Bounds on ground-state correlations in the attractive Hubbard model on a chain with four-rings and four sites per cell at n = 1

Spin-½ electrons move on an infinite one-dimensional lattice with sites A, B, C and D in each cell. Each cell's bonds, with the far end's cell offset in brackets, are of four types:
  α: A–C
  β: A–D, B–C
  γ: B–D
  δ: B–B(1), D–D(1)
Coordination numbers are 2 for A and C, and 4 for B and D.

  H = −Σ_bonds t T_ij + Σ_sites (U/2) q_i²,

with T_ij = Σ_σ (c†_iσ c_jσ + h.c.) and q_i = n_i − 1. Here t = 1 and U = −3. There is n = 1 electron per site, and e is the ground-state energy per site. What can be proved about ⟨q(B0)²⟩ and ⟨S(B0)·S(D0)⟩, with S_i the spin at i, and about other local means, in any ground state averaged over the translations and point symmetries of H? Sites are named by position, so B1 is site B of cell 1.

Bounds and proved ranges are rounded outwards (lower ends down, upper ends up). Percentages and ratios come from the printed numbers.

Averaging also over spin rotations and the particle–hole symmetry changes none of the means bounded here. The state's expectation values (moments) have the given density, and obey four more kinds of constraint. Minimizing and maximizing a mean over all symmetric moments that do so is a semidefinite program, whose dual certifies the range.

Positivity: ⟨O†O⟩ ≥ 0 for every O on one bond, and for all linear combinations of the following. Operators are taken from windows: those of radius 0 to 5, counted in bonds, around the site A0 hold 1, 3, 6, 12, 20 and 28 sites. The largest supplies c_i; b_i. That of radius 2 supplies S_i; {n_i, n_i²}; c_i c_i; c†_i c_j; c_i c_j; q_i c_j; S_i c_j; c†_i c_j c_j. Here a pair i, j is a bond; b_iσ = (2n_i,−σ − 1)c_iσ. Adjoints and all spin components are included. Positivity is also imposed for all O on the sites A0 B0 C0 D0 and B0 D0 B1 D1. These involve 832 moments and give e ≥ −2.3860.

Energy: a ground state lies below every trial state. Uncorrelated sites, filled at random so as to minimize just the on-site terms, have energy −1.5. A BCS state (on-site pair amplitudes up to 0.35) gives e ≤ −2.2607. Matrix-product states of bond dimension 16, 40 and 100 give e ≤ −2.2374, −2.3018 and −2.3244. So the moments' energy is held below −2.3244.

Stationarity: ⟨[H, O]⟩ = 0 for every number-conserving O. A search among O of low degree gave 32 independent equations with no new moments, raising the bound to −2.3783. Of five simple examples, the three most violated without stationarity follow. We write P_ij = c†_i↑ c†_i↓ c_j↓ c_j↑ + h.c., X_ij = Σ_σ (c†_iσ c_jσ + h.c.)(n_i,−σ − ½), Y_ij = Σ_σ (c†_iσ c_jσ + h.c.)(n_i,−σ − n_j,−σ)², S_ij = ½ c†_i σ c_j + h.c. (σ being the Pauli matrices) and R_kij = c†_k↑ c†_k↓ (c_i↓ c_j↑ + c_j↓ c_i↑) + h.c.
O = Σ_σ (n_i,−σ − ½) c†_iσ c_jσ − h.c., with i = B2, j = B1, gives after merging equivalent terms
  −1 + 2⟨q(B1)²⟩ − ⟨q(B1) q(B2)⟩ + 4⟨S(B1)·S(B2)⟩ + 2⟨P(B1,B2)⟩ − 1.5⟨Y(B1,B2)⟩ + ⟨X(B1,C2)⟩ + ⟨X(B1,D2)⟩ + ⟨X(B0,B2)⟩ − 0.5⟨q(B2) T(B1,C2)⟩ + 2⟨S(B2)·S(B1,C2)⟩ + ⟨R(B2,B1,C2)⟩ − 0.5⟨q(B2) T(B1,D2)⟩ + 2⟨S(B2)·S(B1,D2)⟩ + ⟨R(B2,B1,D2)⟩ − 0.5⟨q(B2) T(B1,B3)⟩ + 2⟨S(B2)·S(B1,B3)⟩ + ⟨R(B2,B1,B3)⟩ = 0.
Without stationarity, the moments found at the lowest and highest ⟨q(B0)²⟩ make it −1.03 and 1.32.
O = Σ_σ (n_i,−σ − ½) c†_iσ c_jσ − h.c., with i = D0, j = B0, gives after merging equivalent terms
  −1 + 2⟨q(B0)²⟩ + ⟨X(B0,A0)⟩ − ⟨q(B0) q(D0)⟩ + 4⟨S(B0)·S(D0)⟩ + 2⟨P(B0,D0)⟩ − 1.5⟨Y(B0,D0)⟩ + 2⟨X(B0,D1)⟩ − 0.5⟨q(D0) T(A0,B0)⟩ + 2⟨S(D0)·S(A0,B0)⟩ + ⟨R(D0,A0,B0)⟩ − ⟨q(D0) T(B0,D1)⟩ + 4⟨S(D0)·S(B0,D1)⟩ + 2⟨R(D0,B0,D1)⟩ = 0.
From the best trial state's unrounded means these terms are about −1.00000, 1.37960, −0.07720, 0.18099, −0.08532, 0.18756, −0.49131, −0.05814, −0.00014, −0.13356, 0.07211, 0.09247, −0.28620 and 0.22862, with sum 0.00948. Without stationarity, the moments found at the lowest and highest ⟨q(B0)²⟩ make it −0.50 and 0.79.
O = Σ_σ (n_i,−σ − ½) c†_iσ c_jσ − h.c., with i = D0, j = A0, gives after merging equivalent terms
  −1 + 2⟨q(B0)²⟩ + ⟨X(B0,A0)⟩ − ⟨q(A0) q(D0)⟩ + 4⟨S(A0)·S(D0)⟩ + 2⟨P(A0,D0)⟩ − 1.5⟨Y(A0,D0)⟩ − 0.5⟨q(D0) T(A0,B0)⟩ + 2⟨S(D0)·S(A0,B0)⟩ + ⟨R(D0,A0,B0)⟩ − ⟨q(D0) T(A0,D1)⟩ + 4⟨S(D0)·S(A0,D1)⟩ + 2⟨R(D0,A0,D1)⟩ = 0.
From the best trial state's unrounded means these terms are about −1.00, 1.38, −0.08, 0.27, −0.19, 0.39, −0.85, −0.0001, −0.13, 0.07, 0.18, −0.42 and 0.38, which cancel to two decimals. Without stationarity, the moments found at the lowest and highest ⟨q(B0)²⟩ make it −0.59 and 0.72.

Stability: the state is a ground state of H − μN for some chemical potential μ, so ⟨O†[H − μN, O]⟩ ≥ 0. This is imposed for linear combinations of one-site operators from the window of radius 2. Particle–hole symmetry allows μ = 0, so they may add or remove particles. For Hermitian O it is the sum rule ⟨[O, [H, O]]⟩ ≥ 0:
  O = q(B0) gives ⟨T(B0,C0)⟩ + ⟨T(B0,D0)⟩ + 2⟨T(B0,B1)⟩ ≥ 0.

The table has the proved ranges as constraints are added, and then as some are weakened again.
constraints | ⟨q(B0)²⟩ | ⟨S(B0)·S(D0)⟩ | seconds
single bonds and energy | 0.092 to 0.986 | −0.681 to 0.212 | 0.1
positivity and energy | 0.545 to 0.842 | −0.126 to 0.047 | 4
+ stationarity | 0.575 to 0.763 | −0.110 to 0.037 | 4
+ stability | 0.575 to 0.763 | −0.110 to 0.036 | 5
all four, with the mean-field ceiling −2.2607 | 0.523 to 0.800 | −0.158 to 0.052 | 4
no energy ceiling | 0.510 to 0.918 | −0.190 to 0.060 | 4
no energy ceiling and no stability | 0.000 to 1.000 | −0.630 to 0.250 | 3
For ⟨q(B0)²⟩, stationarity narrows the range by 37%. With no ceiling it is 2.2 times as wide, and there stability cuts 59% of the range. For ⟨S(B0)·S(D0)⟩, stationarity narrows the range by 15%. With no ceiling it is 1.7 times as wide, and there stability cuts 72% of the range.

With all constraints, the proved ranges are these, beside uncertified values.
mean | bonds apart | proved range | best trial state | mean field
⟨q(B0)²⟩ | 0 | 0.575 to 0.763 | 0.690 | 0.643
⟨q(A0)²⟩ | 0 | 0.674 to 0.829 | 0.758 | 0.739
⟨T(D0,D1)⟩ | 1 | 0.647 to 1.094 | 0.854 | 0.831
⟨T(A0,D0)⟩ | 1 | 0.397 to 1.182 | 0.773 | 0.838
⟨T(B0,D0)⟩ | 1 | 0.102 to 0.903 | 0.502 | 0.549
⟨T(A0,C0)⟩ | 1 | 0.569 to 1.527 | 1.199 | 1.010
⟨S(B0)·S(D0)⟩ | 1 | −0.110 to 0.036 | −0.021 | −0.028
⟨S(A0)·S(C0)⟩ | 1 | −0.140 to −0.033 | −0.094 | −0.096
⟨S(A0)·S(D0)⟩ | 1 | −0.098 to −0.008 | −0.047 | −0.066
⟨S(D0)·S(D1)⟩ | 1 | −0.132 to −0.014 | −0.051 | −0.065
⟨q(D0) q(D1)⟩ | 1 | −0.601 to 0.238 | −0.276 | −0.086
⟨q(A0) q(D0)⟩ | 1 | −0.589 to 0.158 | −0.272 | −0.088
⟨q(A0) q(C0)⟩ | 1 | −0.729 to 0.254 | −0.546 | −0.128
⟨q(B0) q(D0)⟩ | 1 | −0.567 to 0.403 | −0.181 | −0.038
⟨q(A0) q(B0)⟩ | 2 | −0.277 to 0.426 | 0.149 | 0.014
⟨q(B0) q(D1)⟩ | 2 | −0.605 to 0.641 | 0.135 | 0.003

The sign of the spin correlation is antiferromagnetic for ⟨S(A0)·S(C0)⟩, ⟨S(A0)·S(D0)⟩ and ⟨S(D0)·S(D1)⟩, and left open for ⟨S(B0)·S(D0)⟩. The ranges exclude none of the mean-field values. The energy itself is known to 6.5% of the 0.8244 gained over the uncorrelated sites: −2.3783 ≤ e ≤ −2.3244.